Consistent marginals for the spin-½ Heisenberg chain with off-diagonal exchange

Each site n ∈ ℤ has a spin Sₙ of length ½ (ħ = 1), and

H = Σₙ [Sₙ·Sₙ₊₁ + 0.25 (SᶻₙSˣₙ₊₁ + SˣₙSᶻₙ₊₁)].

Bound the ground-state energy per site, e, by requiring a cluster's density matrix to look translation invariant.

Gaps and percentages come from the printed, rounded numbers.

On S₁…S₄, sharing each term equally among its copies gives

K = (1/3) (S₁·S₂ + S₂·S₃ + S₃·S₄) + (1/12) (Sᶻ₁Sˣ₂ + Sˣ₁Sᶻ₂ + Sᶻ₂Sˣ₃ + Sˣ₂Sᶻ₃ + Sᶻ₃Sˣ₄ + Sˣ₃Sᶻ₄),

whose translates add up to H. The lowest of the 16 levels of K is −0.5409. So e ≥ −0.5409 (bounds are verified and rounded outwards). Averaged over translations, the true state has the same reduced density matrix (marginal) on S₁S₂S₃ and S₂S₃S₄, and minimizing ⟨K⟩ under that condition raises the bound to −0.5035. To see what matters, each row below requires one more operator to have the same mean on all its copies in the cluster. Each was picked for its gain and simplicity, from up to 13 tried at that step.

operator | copies' means in the previous optimal density matrix | e ≥ | part of the full gain so far
Sₙ·Sₙ₊₁ | −0.68, −0.25, −0.68 | −0.5035 | 100%

The multipliers of these conditions add terms that cancel between translates. Rounded, they give the certificate

K′ = 0.25 S₁·S₂ + 0.5 S₂·S₃ + 0.25 S₃·S₄ + 0.0625 (Sᶻ₁Sˣ₂ + Sˣ₁Sᶻ₂) + 0.125 (Sᶻ₂Sˣ₃ + Sˣ₂Sᶻ₃) + 0.0625 (Sᶻ₃Sˣ₄ + Sˣ₃Sᶻ₄).

The lowest of the 16 levels of K′ is −0.5035. The lowest is a root of 512λ³ − 100λ + 15. So e ≥ −0.5035.

On S₁…S₅, equal shares give −0.4857, and equal marginals on S₁…S₄ and S₂…S₅ give −0.4712.

operator | copies' means in the previous optimal density matrix | e ≥ | part of the full gain so far
Sₙ·Sₙ₊₁ | −0.57, −0.38, −0.38, −0.57 | −0.4714 | 99%

Rounded, the multipliers of these conditions give

K″ = (1/6) S₁·S₂ + (1/3) S₂·S₃ + (1/3) S₃·S₄ + (1/6) S₄·S₅ + 0.125 (Sᶻ₂Sˣ₃ + Sˣ₂Sᶻ₃) + 0.125 (Sᶻ₃Sˣ₄ + Sˣ₃Sᶻ₄).

The lowest of the 32 levels of K″ is −0.47135. So e ≥ −0.4714. The full −0.4712 uses all the conditions, in a separate certificate.

Matrix-product states of bond dimension χ give e ≤ −0.438 (χ = 2), −0.446 (χ = 4) and −0.447 (χ = 8 to 32). The best product state found has −0.312, so the correlation energy is about 0.135. The table's three lower bounds impose no condition, equal means for the terms of H, and equal marginals. The gap from the third to −0.447 is given relative to the correlation energy.

cluster | states | no condition | terms of H | marginals | gap | time
S₁S₂ | 4 | −0.75 | −0.75 | −0.75 | 224% | 0.01 s
S₁S₂S₃ | 8 | −0.5035 | −0.5035 | −0.5035 | 42% | 0.01 s
S₁…S₄ | 16 | −0.5409 | −0.5035 | −0.5035 | 42% | 0.01 s
S₁…S₅ | 32 | −0.4857 | −0.4712 | −0.4712 | 18% | 0.02 s
S₁…S₆ | 64 | −0.502 | −0.4712 | −0.4712 | 18% | 0.08 s
S₁…S₇ | 128 | −0.477 | −0.461 | −0.461 | 10% | 1 s

Hence −0.461 ≤ e ≤ −0.447. The lower bound comes from the marginals on S₁…S₇, by a separate certificate that is not printed. On S₁…S₇, operators outside H add nothing to the digits of −0.461.

uncertified mean | optimum on 4 spins | on 7 | trial state
Sₙ·Sₙ₊₁ | −0.496 | −0.452 | −0.438
SᶻₙSˣₙ₊₁ + SˣₙSᶻₙ₊₁ | −0.028 | −0.034 | −0.040

The optimum has entropy under 0.01 bits on S₁…S₄ but 1.00 on S₁S₂S₃, a drop that no translation-invariant state can have. On S₁…S₇ the drop is 0.33 bits.

With coefficient g on O = SᶻₙSˣₙ₊₁ + SˣₙSᶻₙ₊₁, equal marginals within S₁…S₆ and freshly optimized trial states with χ ≤ 16 give:

g | e ≥ | e ≤ | product state | gap | ⟨O⟩ at the optimum | in the trial state
0.125 | −0.469 | −0.444 | −0.281 | 15% | −0.016 | −0.018
0.25 | −0.4712 | −0.447 | −0.312 | 18% | −0.033 | −0.040
0.375 | −0.477 | −0.454 | −0.344 | 21% | −0.050 | −0.065
0.5 | −0.484 | −0.464 | −0.375 | 22% | −0.069 | −0.091
0.75 | −0.506 | −0.492 | −0.438 | 26% | −0.110 | −0.137